Local energies of the spin-3/2 Ising sawtooth chain with a field along x

Each cell n ∈ ℤ has spins aₙ and bₙ of length 3/2 (ħ = 1), and

H = Σₙ [−aᶻₙbᶻₙ − bᶻₙaᶻₙ₊₁ − 0.5 aᶻₙaᶻₙ₊₁ − 2.25 (aˣₙ + bˣₙ)].

Bound the ground-state energy per cell, e, by Barta's inequality with Jastrow functions.

Bounds are rounded outwards (lower ones down, upper ones and ⟨H⟩ up), but a fraction's decimal after ≈ is rounded to the nearest. Gaps come from the printed bounds.

No off-diagonal element in the z basis is positive. The ground state is then nonnegative, so for any ψ > 0, e is an average of the local energy Hψ/ψ per cell over configurations, and at least its minimum. For spins of length s and z component m, put ψ = φ Π √binomial(2s, s + m). A step from m to m ± 1 then contributes s ∓ m in place of a square root. A pattern lists the sites in the order a₁, b₁, a₂, … and repeats. Single and double arrows are m = ±½ and ±3/2.

For φ = 1 the local energy is −12.375 on ⇑⇑, −9.375 on ⇑↑, −6.375 on ⇑↓, −3.375 on ⇑⇓ and −8.375 on ↑⇑, and a search of all patterns finds nothing lower than −12.375.

For φ = Πₙ u^((aᶻₙ)² + (bᶻₙ)²), lowering aᶻₙ multiplies φ by u^(−2aᶻₙ + 1); lowering bᶻₙ, by u^(−2bᶻₙ + 1) (with the values before the move).

pattern | local energy | at u = 4/3
⇑⇑ | −5.625 − 6.75u⁻² | −9.4219
⇑↑ | −4.875 − 3.375u⁻² − 1.125u² | −8.7734
⇑↓ | −1.875 − 3.375u⁻² − 1.125u² | −5.7734
⇑⇓ | 3.375 − 6.75u⁻² | −0.4219
↑↑ | −5.125 − 2.25u² | −9.1250

Each piece of the local energy depends on at most three consecutive spins, so a configuration is a path through overlapping words, and the lowest is a cycle. The table shows a few, including the lowest from a search of them all, the pattern ⇑⇑, so e ≥ −603/64 ≈ −9.4219.

For φ = Πₙ u^((aᶻₙ)²) v^(2 (aᶻₙbᶻₙ + bᶻₙaᶻₙ₊₁)) w^((bᶻₙ)²), lowering aᶻₙ multiplies φ by u^(−2aᶻₙ + 1) v^(−2bᶻₙ₋₁ − 2bᶻₙ); lowering bᶻₙ, by v^(−2aᶻₙ − 2aᶻₙ₊₁) w^(−2bᶻₙ + 1).

pattern | local energy | at u = 5/4, v = 10/9, w = 9/8
⇑⇑ | −5.625 − 3.375(u⁻²v⁻⁶ + v⁻⁶w⁻²) | −8.1901
⇑↑ | −2.625 − 3.375u⁻²v⁻² − 2.25v⁻⁶ − 1.125v⁶w² | −8.2495
⇑↓ | 0.375 − 3.375u⁻²v² − 1.125v⁻⁶w² − 2.25v⁶ | −7.2821
⇑⇓ | 3.375 − 3.375(u⁻²v⁶ + v⁶w⁻²) | −5.7072
↑⇑ | −1.625 − 2.25v⁻⁶ − 3.375v⁻²w⁻² − 1.125u²v⁶ | −8.2884
↑↑ | −0.625 − 4.5v⁻² − 1.125(v²w² + u²v²) | −8.1980

With words of three spins, the search finds no cycle below the pattern ↑⇑, so e ≥ −8.2884.

A matrix-product state of bond dimension 16 gives e ≤ −7.719. Each row below optimizes one factor for every product of z components of its type and of even degree. Distances count places in the order above. The factors printed above were simplified, so a row of the same type can do better. A gap is the distance to −7.719 as a fraction of |e| ≈ 7.719.

products | factors | e ≥ | gap | some lowest patterns | ⟨H⟩ in ψ | time
one site | 2 | −9.281 | 20% | ⇑⇑, ↑↑ | −5.995 | 0.01 s
pairs, distance ≤ 1 | 4 | −8.244 | 6.8% | ⇑⇑, ⇑↑, ↑⇑ | −7.077 | 0.02 s
pairs, distance ≤ 2 | 6 | −8.039 | 4.1% | ⇑↑, ↑⇑, ⇑⇑⇑↑ | −7.317 | 0.03 s
pairs, distance ≤ 3 | 8 | −7.974 | 3.3% | ⇑⇑⇑↑, ⇑↑↑⇑, ↓↓⇓⇓ | not computed | 0.4 s
degree ≤ 4, distance ≤ 1 | 10 | −8.096 | 4.9% | ⇑⇑, ⇑↑, ⇑↓ | −7.183 | 0.1 s
degree ≤ 4, distance ≤ 2 | 24 | −7.832 | 1.5% | ⇑⇑, ⇑↑, ↑↑ | −7.396 | 2 s

So local energies and that state give −7.832 ≤ e ≤ −7.719. The lower bound comes from the optimized factors of the row “degree ≤ 4, distance ≤ 2”, by a separate certificate that is not printed. For comparison, locally translation-invariant density matrices on three spins give e ≥ −7.784 (0.04 s), a gap of 0.065, which is 1.7 times narrower than the 0.113 of local energies. Altogether, with those density matrices, −7.784 ≤ e ≤ −7.719.